Stability against breakup of charges (−1, +2, −1, +1, −1) of masses (10, 3, 3, 1, 1) in a plane

Five point charges move in a continuous plane, with H = Σ pᵢ²/2mᵢ + Σᵢ<ⱼ qᵢqⱼ/rᵢⱼ and ħ = 1. Particles 1 to 5 have charges −1, +2, −1, +1, −1 and masses 10, 3, 3, 1, 1. E is the bottom of the spectrum, at zero total momentum. Labels such as 12 name groups of particles. Is there a bound state, and by how much?

All bounds are rounded outwards (lower ones down, upper ones up). Percentages come from the printed numbers and, except the first trial function's, are rounded down.

By the HVZ theorem the continuum starts at the lowest breakup into two fragments. A trial energy proves binding only against lower bounds on those. A fragment with no attraction counts as 0, and a pair with attraction −g/r and ν = 1/mᵢ + 1/mⱼ has −2g²/ν. Triples are bounded below by a verified local energy (Barta) or by their pairs, and quadruples by a splitting into triples. Upper bounds come from Gaussians or from their own breakups. Rounded outwards:
12: g = 2, ν = 13/30, energy [−18.4616, −18.4615]
14: g = 1, ν = 1.1, energy [−1.8182, −1.8181]
23: g = 2, ν = 2/3, energy −12
25: g = 2, ν = 4/3, energy −6
34: g = 1, ν = 4/3, energy −1.5
45: g = 1, ν = 2, energy −1
123: [−23.9490, −23.8583], at least 29% below its pair 12
124: [−18.4896, −18.4615], not shown to be below its pair 12
125: [−20.5653, −20.4456], at least 10% below its pair 12
134: [−1.9932, −1.9757], at least 8.6% below its pair 14
145: [−1.8330, −1.8255], at least 0.40% below its pair 14
234: [−12.0236, −12.0000], not shown to be below its pair 23
235: [−14.2012, −14.1375], at least 17% below its pair 23
245: [−6.0117, −6.0000], not shown to be below its pair 25
345: [−1.5285, −1.5201], at least 1.3% below its pair 34
1234: [−24.2749, −23.8591]
1235: [−24.3300, −23.8589]
1245: [−20.7801, −20.4502]
1345: [−2.2389, −1.9757]
2345: [−14.4415, −14.1414]

The breakups are:
fragments | their charges | energy
123 + 45 | 0, 0 | [−24.9490, −24.8583]
1234 + 5 | +1, −1 | [−24.2749, −23.8591]
1235 + 4 | −1, +1 | [−24.3300, −23.8589]
125 + 34 | 0, 0 | [−22.0653, −21.9456]
1245 + 3 | +1, −1 | [−20.7801, −20.4502]
345 + 12 | −1, +1 | [−19.9901, −19.9816]
124 + 35 | +2, −2 | [−18.4896, −18.4615]
235 + 14 | 0, 0 | [−16.0194, −15.9556]
2345 + 1 | +1, −1 | [−14.4415, −14.1414]
145 + 23 | −1, +1 | [−13.8330, −13.8255]
234 + 15 | +2, −2 | [−12.0236, −12.0000]
134 + 25 | −1, +1 | [−7.9932, −7.9757]
245 + 13 | +2, −2 | [−6.0117, −6.0000]
1345 + 2 | −2, +2 | [−2.2389, −1.9757]
135 + 24 | −3, +3 | 0
The lowest is 123 + 45.

A first trial function is exp(−Σ aᵢⱼrᵢⱼ²), with a₁₂ = 32, a₁₄ = 0.0087, a₂₃ = 5.1, a₂₅ = 0.024, a₃₄ = 0.0060, a₄₅ = 0.38 and the rest zero. Its kinetic energy is Σaν ≈ (32 × 13/30 + 0.0087 × 1.1 + 5.1 × 2/3 + 0.024 × 4/3 + 0.0060 × 4/3 + 0.38 × 2) ≈ 18.08. Each ⟨1/r⟩ is √(2π/Ω), where Ω is the pair's resistance in a network of conductances aᵢⱼ: Ω₁₂ = 0.03124, Ω₁₃ = 0.2271, Ω₁₄ = 26.85, Ω₁₅ = 26.23, Ω₂₃ = 0.1959, Ω₂₄ = 26.83, Ω₂₅ = 26.22, Ω₃₄ = 26.97, Ω₃₅ = 26.35, Ω₄₅ = 2.570. The potential energy is −2 × 14.18 + 5.260 − 0.4837 + 0.4894 − 2 × 5.663 + 2 × 0.4839 − 2 × 0.4895 − 0.4827 + 0.4883 − 1.564 ≈ −35.99. The total, about −17.91, is 28% short of −24.9490.

Sums of such Gaussians, with every aᵢⱼ locally optimized as a random search adds terms, under a growing cap on their widths, give in ball arithmetic the upper bounds U. Margins are relative, and rounded down.
Gaussians | U | margin below −24.9490 | below −24.8583 (no proof) | seconds
1 | −18.66 | −25.3% | −25.0% | 0.07
4 | −23.69 | −5.05% | −4.70% | 0.3
12 | −24.62 | −1.32% | −0.959% | 1
35 | −24.8345 | −0.459% | −0.0958% | 2.3
100 | −24.8580 | −0.365% | −0.00121% | 6.2
300 | −24.8919 | −0.229% | 0.135% | 27

The best U is 0.034 below the fragments' own upper bound, but two upper bounds prove nothing. Binding stays unproved until 123 + 45 can be shown to lie above −24.8919. A separate splitting of H into triples gives E ≥ −27.151, so the binding energy is at most 2.30.

In the last trial state (⟨1/r⟩ is rounded so as to raise the energy, and ⟨r⟩ is uncertified):
pairs | qᵢqⱼ | ⟨1/r⟩ | ⟨r⟩ | ⟨r⟩ of the pair alone
12 | −2 | 17.674 | 0.115 | 0.108
13 | +1 | 7.0832 | 0.232 | –
14 | −1 | 1.0290 | 1.95 | 0.550
15 | +1 | 1.1090 | 1.93 | –
23 | −2 | 9.5984 | 0.214 | 0.167
24 | +2 | 0.99402 | 1.95 | –
25 | −2 | 1.1666 | 1.93 | 0.333
34 | −1 | 1.0723 | 1.95 | 0.667
35 | +1 | 1.0292 | 1.94 | –
45 | −1 | 2.0128 | 0.983 | 1.00